Ground state of a quantum graph with one independent loop and nine Dirichlet ends

The wires are AB, AD, AI, BC, CE, DF, EG, FH, HI, BO, CO, DO, EO, FO, GO, GO, HO, IO of length 1. On each, the Hamiltonian is −d²/dx². At an end marked O, ψ = 0. At the vertices A to I, ψ is continuous and its outgoing slopes add up to zero. Bound the lowest level λ₁.

Bounds are rounded outwards (lower ones down, upper ones up), and the tabulated energies are rounded up. Gaps come from the printed bounds.

The total length is 18, and every point has two routes to O that share no wire, so rearrangement onto an interval gives λ₁ ≥ π²/324 ≥ 0.0304.

The torsion function w solves −w″ = 1. Its vertex values, named after the vertices, obey Σ(own − neighbour's)/ℓ = Σℓ/2, summed over a vertex's wires, of lengths ℓ:

6A − 2B − 2D − 2I = 3
−2A + 6B − 2C = 3
−2B + 6C − 2E = 3
−2A + 6D − 2F = 3
−2C + 6E − 2G = 3
−2D + 6F − 2H = 3
−2E + 6G = 3
−2F + 6H − 2I = 3
−2A − 2H + 6I = 3

So (A, B, C, D, E, F, G, H, I) = (1155, 891, 768, 912, 663, 831, 471, 831, 912)/500.

wire | ℓ | w, with x from the first end | maximum | ∫w | ∫w²
AB | 1 | 231/100 − 7x/250 − x²/2 | 2.310 at A | 2.129 | 4.559
AD | 1 | 231/100 + 7x/500 − x²/2 | 2.3101 at x = 7/500 | 2.150 | 4.645
AI | 1 | 231/100 + 7x/500 − x²/2 | 2.3101 at x = 7/500 | 2.150 | 4.645
BC | 1 | 891/500 + 127x/500 − x²/2 | 1.814 at x = 127/500 | 1.742 | 3.042
CE | 1 | 192/125 + 29x/100 − x²/2 | 1.578 at x = 29/100 | 1.514 | 2.298
DF | 1 | 228/125 + 169x/500 − x²/2 | 1.881 at x = 169/500 | 1.826 | 3.339
EG | 1 | 663/500 + 29x/250 − x²/2 | 1.333 at x = 29/250 | 1.217 | 1.496
FH | 1 | 831/500 + x/2 − x²/2 | 1.787 at x = 1/2 | 1.745 | 3.048
HI | 1 | 831/500 + 331x/500 − x²/2 | 1.881 at x = 331/500 | 1.826 | 3.339
BO | 1 | 891/500 − 641x/500 − x²/2 | 1.782 at B | 0.974 | 1.215
CO | 1 | 192/125 − 259x/250 − x²/2 | 1.536 at C | 0.851 | 0.923
DO | 1 | 228/125 − 331x/250 − x²/2 | 1.824 at D | 0.995 | 1.269
EO | 1 | 663/500 − 413x/500 − x²/2 | 1.326 at E | 0.746 | 0.705
FO | 1 | 831/500 − 581x/500 − x²/2 | 1.662 at F | 0.914 | 1.068
GO | 1 | 471/500 − 221x/500 − x²/2 | 0.9420 at G | 0.554 | 0.383
GO | 1 | 471/500 − 221x/500 − x²/2 | 0.9420 at G | 0.554 | 0.383
HO | 1 | 831/500 − 581x/500 − x²/2 | 1.662 at H | 0.914 | 1.068
IO | 1 | 228/125 − 331x/250 − x²/2 | 1.824 at I | 0.995 | 1.269

For a positive function, the least value of −w″/w is a lower bound (Barta), so λ₁ ≥ 1/max w ≥ 0.4328. As a trial state, w gives λ₁ ≤ ∫w/∫w² ≈ 23.80/38.69, at most 0.6152.

Grounding one more vertex (ψ = 0 there) gives a lowest level of at most λ₂. The new torsion function peaks at 53/40 for A, 13/8 for B, 2.052 for C, 1.581 for D, 2.222 for E, 1.935 for F, 2.286 for G, 1.935 for H and 1.581 for I. With A grounded it has B = 9/10, C = 6/5, D = 9/10, E = 6/5, F = 6/5, G = 9/10, H = 6/5, I = 9/10 and peaks on CE and on FH, so Barta gives λ₂ ≥ 0.754.

With more digits, the energy of w is 23.8020/38.6925 ≈ 0.61516, and its variance is 18/38.6925 − 0.61516² ≈ 0.0868. Temple's bound is 0.61516 − 0.0868/(0.754 − 0.61516), which leaves nothing. Each further step solves −v″ = w and replaces w by v. The table gives its energy and variance, and Temple's bound both with λ₂ ≥ 0.754 and with λ₂ ≥ 1, which an exact count of levels proves.

step | upper | variance | lower, with 0.754 | with 1 | smaller gap/upper | time so far
1 | 0.6152 | 0.0868 | no bound | 0.3896 | 37% | <1 ms
2 | 0.58818 | 0.00436 | 0.5618 | 0.5775 | 1.8% | 2 ms
3 | 0.58292 | 0.00103 | 0.5768 | 0.5804 | 0.43% | 4 ms
4 | 0.58149 | 0.00029 | 0.57980 | 0.58079 | 0.12% | 6 ms

With the bound on λ₂ at 1.72 times the last energy, this converges slowly. On a wire of length ℓ, a solution of energy k² is fixed by its end values, which allows an exact count. The number of levels below k² is Σ⌊kℓ/π⌋ plus the number of negative Gaussian pivots of the vertex matrix with diagonal Σ cot kℓ and off-diagonals −1/sin kℓ.

Here every kℓ is below π, so only the pivots count.

k | pivots, A to I | count
0.7621 | 3.14, 2.48, 2.30, 2.23, 2.20, 2.19, 2.19, 2.18, 0.00070 | 0
0.7622 | 3.14, 2.48, 2.30, 2.23, 2.20, 2.19, 2.18, 2.18, −0.0012 | 1

The count alone gives 0.58079 ≤ λ₁ ≤ 0.58095.